Temple and Schur bounds for Cu₅Mn as a centred wheel with 5 spokes

Sites 1…5 are Cu²⁺ (s = 1/2); site 6 is Mn²⁺ (s = 5/2). H = Σ J Sᵢ·Sⱼ over 10 bonds (model values, cm⁻¹):
J = 30 on 2–6, 3–6, 4–6, 5–6
J = 20 on 1–6
J = −20 on 1–2, 1–5, 2–3, 3–4, 4–5
Bound E(S), the lowest energy of total spin S, and find the ground state's spin.

Bounds are rounded outwards (lower ones down, upper ones up), and the squared elements w and the terms of Schur's sum are rounded up. Errors and differences come from the printed numbers.

With S(…) summing spins, H is H₀ = −20 S(1,4)·S₅ − 20 S₂·S₃ + 30 S(1…5)·S₆ plus V = −20 S₁·S₂ − 10 S₁·S₆ − 20 S₃·S₄. If S(1,4), S(1,4,5), S(2,3) and S(1…5) have spins a, b, c and d, H₀ has Kambe's levels ε = 10 a(a+1) − 10 b(b+1) − 10 c(c+1) − 15 d(d+1) + 15 S(S+1) − 108.75. Piece by piece,
  −20 S₁·S₂ ≥ −20×(1/2)×(1/2) = −5
  −10 S₁·S₆ ≥ −10×(1/2)×(5/2) = −12.5
  −20 S₃·S₄ ≥ −20×(1/2)×(1/2) = −5
So V ≥ −5 − 12.5 − 5 = −22.5.

By Weyl, a sector's nth level is at least its nth ε − 22.5; ρ is this bound for n = 2. Its first Kambe state has ⟨H⟩ = η ≥ E, where each bond of V adds J × projection factors × the dot product of the groups it joins. V's squared elements w to other states follow from 6j symbols, and only nonzero ones are listed. Temple gives E ≥ η − Σw/(ρ − η) if η < ρ. The Schur complement gives E ≥ L if L < ρ and Σ w/(ε − 22.5 − L) ≤ η − L.

S = 1, 5 multiplets: (a, b, c, d) = (1, 3/2, 1, 5/2) at ε = −247.5, (1, 3/2, 1, 3/2) at −172.5, (0, 1/2, 1, 3/2) at −162.5, (1, 3/2, 0, 3/2) at −152.5, …
  η = −247.5 − 20×(1/3)×(1/2)×(3/2) − 10×(1/5)×(−31/4) − 20×(1/2)×(1/3)×(3/2) = −242, and ρ = −195.
  To (1, 3/2, 1, 3/2) at −172.5: w = 10²×7/75 < 9.334
  To (0, 1/2, 1, 3/2) at −162.5: w = 10²×7/20 = 35
  To (1, 1/2, 1, 3/2) at −142.5: w = 10²×7/60 < 11.67
  Temple: E ≥ −242 − 56.004/47 ≥ −243.192.
  Schur: L = −242.949 works, as 9.334/47.949 + 35/57.949 + 11.67/77.949 ≤ 0.1947 + 0.604 + 0.1498 = 0.9485 ≤ 0.949.

S = 0, 1 multiplet: (a, b, c, d) = (1, 3/2, 1, 5/2) at ε = −277.5.
  η = −277.5 − 20×(1/3)×(1/2)×(3/2) − 10×(1/5)×(−35/4) − 20×(1/2)×(1/3)×(3/2) = −270, which is E.

Diagonalization certifies −242.7615 ≤ E(1) ≤ −242.7614. Errors from that upper end, relative to η − E ≈ −242 + 242.7614 = 0.7614, with Schur and Ritz keeping the lowest Kambe states exactly:
  Weyl: ≥ −270 (3577%)
  Temple: ≥ −243.192 (57%)
  1 state: ≥ −242.949 (25%), ≤ −242 (100%)
  2 states: ≥ −242.925 (21%), ≤ −242.104 (86%)
  3 states: ≥ −242.824 (8.2%), ≤ −242.593 (22%)
  4 states: ≥ −242.820 (7.7%), ≤ −242.599 (21%)
Second-order perturbation theory, −242 − 9.334/75 − 35/85 − 11.67/105 ≈ −242.647, is too high by 15% of η − E.

For other spins Weyl gives E(2) ≥ −210 from (1, 3/2, 1, 5/2), E(3) ≥ −120 from (1, 3/2, 1, 5/2), E(4) ≥ 0 from (1, 3/2, 1, 5/2), and no less for the rest. So S = 0 is lowest, by between −242.7615 + 270 = 27.2385 and −242.7614 + 270 = 27.2386 cm⁻¹.